Young-diagram inequalities for an SU(4) strip with four sites, two squares and three pentagons per cell

For each n ∈ ℤ, the sites aₙ, bₙ, cₙ and dₙ have four states (colours), P swaps two sites, and

H = Σₙ [P(aₙ, cₙ) + P(cₙ, aₙ₊₁) + P(aₙ, dₙ) + P(bₙ, aₙ₊₁) + P(bₙ, dₙ) + 2 [P(cₙ, bₙ₊₁) + P(dₙ, cₙ₊₁)]].

Bound the ground-state energy per cell, e, in exact rationals.

Bounds are rounded outwards (lower ones down, upper ones up), but values after ≈ are rounded to the nearest. The gap and percentages come from the printed bounds.

Averaged over n, let x = ⟨P(aₙ, cₙ) + P(cₙ, aₙ₊₁)⟩/2, y = ⟨P(aₙ, dₙ) + P(bₙ, aₙ₊₁)⟩/2, z = ⟨P(bₙ, dₙ)⟩ and u = ⟨P(cₙ, bₙ₊₁) + P(dₙ, cₙ₊₁)⟩/2, so that e = 2x + 2y + z + 4u. A block here is two groups of sites, with one coupling inside each and one between them. The sum P(A) of all swaps in a group equals Σ(column − row) over the boxes of its Young diagram, which has at most four rows and is written by row lengths. The swaps across are P(A; B) = P(A ∪ B) − P(A) − P(B), and α⊗β → γ gives the diagrams of A, B and A ∪ B. A block's lowest level, averaged over its images under the lattice's symmetries, is a linear inequality on the means, and a linear program combines these.

Single bonds give x ≥ −1, y ≥ −1, z ≥ −1 and u ≥ −1, so e ≥ −2 − 2 − 1 − 4 = −9. Such blocks of three or four gain nothing in x, y, z and u alone.

Blocks of five sites:
- P(d₁, a₂, a₃, b₃; c₂) is least for [211]⊗[1] → [2111], at −5 + 2 = −3, so x + u ≥ −3/2 (the last optimum had −2).
Then e = 2(x + u) + 2y + z + 2u ≥ −3 − 2 − 1 − 2 = −8. An optimal point is x = −1/2, y = −1, z = −1, u = −1. Such blocks of six gain nothing in x, y, z and u alone.

Bring in the uncoupled p = ⟨P(aₙ, bₙ) + P(dₙ, aₙ₊₁)⟩/2, which must cancel in the end:
- P(b₁, c₁, d₁, c₂, d₂; a₂) is least for [221]⊗[1] → [2211], at −5 + 2 = −3, tied with [311]⊗[1] → [3111], so 2x + 2y + p ≥ −3.
- 2P(a₁, b₁; d₁) − P(a₁, b₁) is least for [11]⊗[1] → [111], at 2(−3 + 1) − (−1) = −3, tied with [2]⊗[1] → [21], so 2y + 2z − p ≥ −3.
Then e = (1/2)(2x + 2y + p) + (x + u) + (1/2)(2y + 2z − p) + 3u ≥ −3/2 − 3/2 − 3/2 − 3 = −15/2 = −7.5. An optimal point is x = −1/2, y = −5/6, z = −5/6, u = −1, p = −1/3.

Bring in the uncoupled q = ⟨P(aₙ, cₙ₊₁) + P(cₙ, aₙ₊₂)⟩/2, which must cancel in the end:
- P(b₁, c₁, d₁, c₂; a₁, a₂) is least for [211]⊗[2] → [2211], at −5 + 2 − 1 = −4, tied with [22]⊗[11] → [2211], [22]⊗[2] → [222] and [31]⊗[11] → [3111], so 3x + 2y + 2p + q ≥ −4.
- 2P(a₁, c₂; d₁) − P(a₁, c₂) is least for [11]⊗[1] → [111], at 2(−3 + 1) − (−1) = −3, tied with [2]⊗[1] → [21], so 2y + 2u − q ≥ −3.
Then e = (1/4)(3x + 2y + 2p + q) + (5/4)(x + u) + (1/2)(2y + 2z − p) + (1/4)(2y + 2u − q) + (9/4)u ≥ −1 − 15/8 − 3/2 − 3/4 − 9/4 = −59/8 = −7.375. An optimal point is x = −1/2, y = −17/24, z = −23/24, u = −1, p = −1/3, q = −5/12.

All two-group blocks of up to six among seven consecutive sites (ordered a₁, b₁, c₁, d₁, a₂, …), with 15 unknowns, give e ≥ −1396/191 ≈ −7.3089 from 10 inequalities, a separate certificate that is not printed. The uncoupled p and q were picked with hindsight, by trying subsets of the means in this program's certificate.

From above, take products of antisymmetrized blocks. A swap is −1 inside one, and between blocks its mean is the chance of equal colours. Periods of 1, 2 and 3 cells were searched.
- Single sites, repeated every cell: give colour 1 to a₁, colour 2 to b₁, colour 3 to c₁ and colour 4 to d₁. Then x = 0, y = 0, z = 0 and u = 0, so e ≤ 0.
- Pairs, repeated every cell: antisymmetrize b₁a₂ in colours {1, 2} and d₁c₂ in colours {3, 4}. Then x = 0, y = (0 − 1)/2 = −1/2, z = 0 and u = (0 − 1)/2 = −1/2, so e ≤ −3.
- Up to four sites, repeated every cell: antisymmetrize b₁d₁a₂c₂ in a singlet. Then x = (−1 + 1/4)/2 = −3/8, y = (1/4 − 1)/2 = −3/8, z = −1 and u = (1/4 − 1)/2 = −3/8, so e ≤ −4.

Numerically, weighted clusters of 8 sites certify e ≥ −7.165 (0.7 s for the best cluster tried), and a matrix-product state of bond dimension 32 certifies e ≤ −4.596 (5 s). The gap between the rational bounds −1396/191 (from all two-group blocks) and −4 is 3.31, about 48% of the best upper bound's depth below the infinite-temperature energy of 2.25.

The matrix-product state has x = −0.315, y = −0.497, z = −0.536, u = −0.609, p = −0.056 and q = 0.070 (uncertified).